Casimir bounds for Cu₄Mn₂ as a singly bridged pair of triangles

Sites 1, 2, 5, 6 are Cu²⁺ (s = 1/2); sites 3, 4 are Mn²⁺ (s = 5/2). H = Σ J Sᵢ·Sⱼ over 7 bonds (model values, cm⁻¹):
J = 40 on 1–2, 5–6
J = 30 on 1–3, 2–3, 4–5, 4–6
J = 1 on 3–4
Bound E₀, the lowest of its 576 energies, by splitting H into solvable pieces.

Bounds are rounded outwards (lower ones down, upper ones up). Gaps, the slack and its shares come from the printed numbers.

If H is a sum of pieces, E₀ is at least the sum of their lowest eigenvalues. S(A) sums the spins on the sites A, so S(A)² = Σ s(s+1) + 2Σ Sᵢ·Sⱼ. Two such spins of sizes a and b, coupled to c (written a ⊗ b → c), have S(A)·S(B) = [c(c+1) − a(a+1) − b(b+1)]/2. Images are under the 8 symmetries generated by (5 6), (1 2) and (1 5)(2 6)(3 4).

Minimizing each bond, E₀ ≥ −2×40×(1/2)×(1/2 + 1) − 4×30×(1/2)×(5/2 + 1) − (5/2)×(5/2 + 1) = −278.75. That would need S₃·S(1,2,4) = −2×1.75 − 8.75 = −12.25, below its minimum −11.25.

A star is a site with some of its neighbours. A linear program shares the couplings among stars:
  0.5 S₃·S(1,2,4) ≥ −0.5×(5/2)×(7/2 + 1) = −5.625; likewise S₄·S(3,5,6)
  20 S₁·S(2,3) ≥ −20×(1/2)×(3 + 1) = −40; likewise S₂·S(1,3), S₅·S(4,6) and S₆·S(4,5)
  9.5 S₃·S(1,2) ≥ −9.5×1×(5/2 + 1) = −33.25; likewise S₄·S(5,6)
Pairs in several pieces get their full J: 2×20 = 40 on 1–2; 20 + 9.5 + 0.5 = 30 on 1–3; 2×0.5 = 1 on 3–4 (and pairs equivalent by symmetry). So E₀ ≥ −2×5.625 − 4×40 − 2×33.25 = −237.75. No weights do better: ⟨Sᵢ·Sⱼ⟩ = −0.25 on 1–2, 5–6; −1.75 on 1–3, 2–3, 4–5, 4–6; −7.75 on 3–4 obeys all such inequalities at this energy. But it makes S(1,2,3)² = 10.25 + 2×(−0.25 − 2×1.75) = 2.75, below its minimum 3.75.

Adding triangles:
  15 S(1,2,3)² ≥ 15×(3/2)×(5/2) = 56.25; likewise S(4,5,6)²
  10 S₁·S₂ ≥ −10×(1/2)×(1/2 + 1) = −7.5; likewise S₅·S₆
  S₃·S₄ ≥ −(5/2)×(5/2 + 1) = −8.75
Pairs in several pieces get their full J: 30 + 10 = 40 on 1–2 (and pairs equivalent by symmetry). Subtract the squares' s(s+1) terms, 60×0.75 + 30×8.75 = 307.5. So E₀ ≥ 2×56.25 − 2×7.5 − 8.75 − 307.5 = −218.75.

S(A)², S(B)² and S(A)·S(B) commute, so mixed pieces are solvable too, bonded or not:
  0.5 S₃·S(1,2,4) ≥ −0.5×(5/2)×(7/2 + 1) = −5.625; likewise S₄·S(3,5,6)
  29.5 S₃·S(1,2) + 20 S(1,2)² is least at 5/2 ⊗ 1 → 3/2: 29.5×(−3.5) + 20×2 = −63.25 [2 images]
Pairs in several pieces get their full J: 29.5 + 0.5 = 30 on 1–3; 2×0.5 = 1 on 3–4 (and pairs equivalent by symmetry). Subtract the squares' s(s+1) terms, 80×0.75 = 60. So E₀ ≥ −2×5.625 − 2×63.25 − 60 = −197.75.

Any state's mean energy bounds E₀ from above. A collinear state with 3, 5, 6 down frustrates 1–2, 5–6 and gives −4×37.5 − 6.25 + 2×10 = −136.25. In a coupled state Sᵢ acts as gᵢS(A) (projection theorem), with g = 1 at first. Joining A to B adds the energy K times the product S(A)·S(B), where K = Σ J gᵢgⱼ over the bonds between them:
  Align S(1,2) to 1: g = 1/2, inner bonds 40×0.25 = 10.
  Align S(5,6) to 1: g = 1/2, inner bonds 40×0.25 = 10.
  S₄ with S(5,6), 5/2 ⊗ 1 → 3/2: product (3.75 − 8.75 − 2)/2 = −3.5, K = 2×30×(1/2) = 30, energy −105; g scales by (8.75 − 3.5)/3.75 = 7/5 and −2/5.
  S(1,2) with S₃, 1 ⊗ 5/2 → 3/2: product (3.75 − 2 − 8.75)/2 = −3.5, K = 2×30×(1/2) = 30, energy −105; g scales by (2 − 3.5)/3.75 = −2/5 and 7/5.
  S(1,2,3) with S(4,5,6), 3/2 ⊗ 3/2 → 0: product (0 − 3.75 − 3.75)/2 = −3.75, K = 1×(7/5)×(7/5) = 1.96, energy −7.35.
So E₀ ≤ 2×10 − 2×105 − 7.35 = −197.35, with S = 0.

method | certified E₀ | relative gap to −197.3586
7 bonds | ≥ −278.75 | 41%
+ 12 stars | ≥ −237.75 | 20%
+ 2 triangles | ≥ −218.75 | 11%
4 pieces as above | ≥ −197.75 | 0.20%
SDP, ⟨O†O⟩ ≥ 0 for O linear in the spins (5 moments, <0.1 s) | ≥ −256.16 | 30%
SDP, O quadratic (22 moments, <0.1 s) | ≥ −197.3590 | <0.001%
collinear | ≤ −136.25 | 31%
coupled | ≤ −197.35 | 0.0044%
diagonalization (blocks ≤ 16, <0.1 s) | −197.3587 to −197.3586 | 0

Uncertified ⟨Sᵢ·Sⱼ⟩, averaged over images, in the ground state (coupled state in brackets): 0.25 (0.25) on 1–2, −1.75 (−1.75) on 1–3, −7.37 (−7.35) on 3–4. The last split's slack, −197.3586 + 197.75 = 0.3914, divides among its pieces by how far their means in that state (from unrounded correlations) exceed their minima:
piece | mean | minimum | share with images
0.5 S₃·S(1,2,4) | −5.4336 | −5.625 | 98%
29.5 S₃·S(1,2) + 20 S(1,2)² | −63.2457 | −63.25 | 2%

Diagonalization finds S = 0 for the ground state. It puts other total spins, led by 1, above −195.45, so at least 1.9086 cm⁻¹ higher.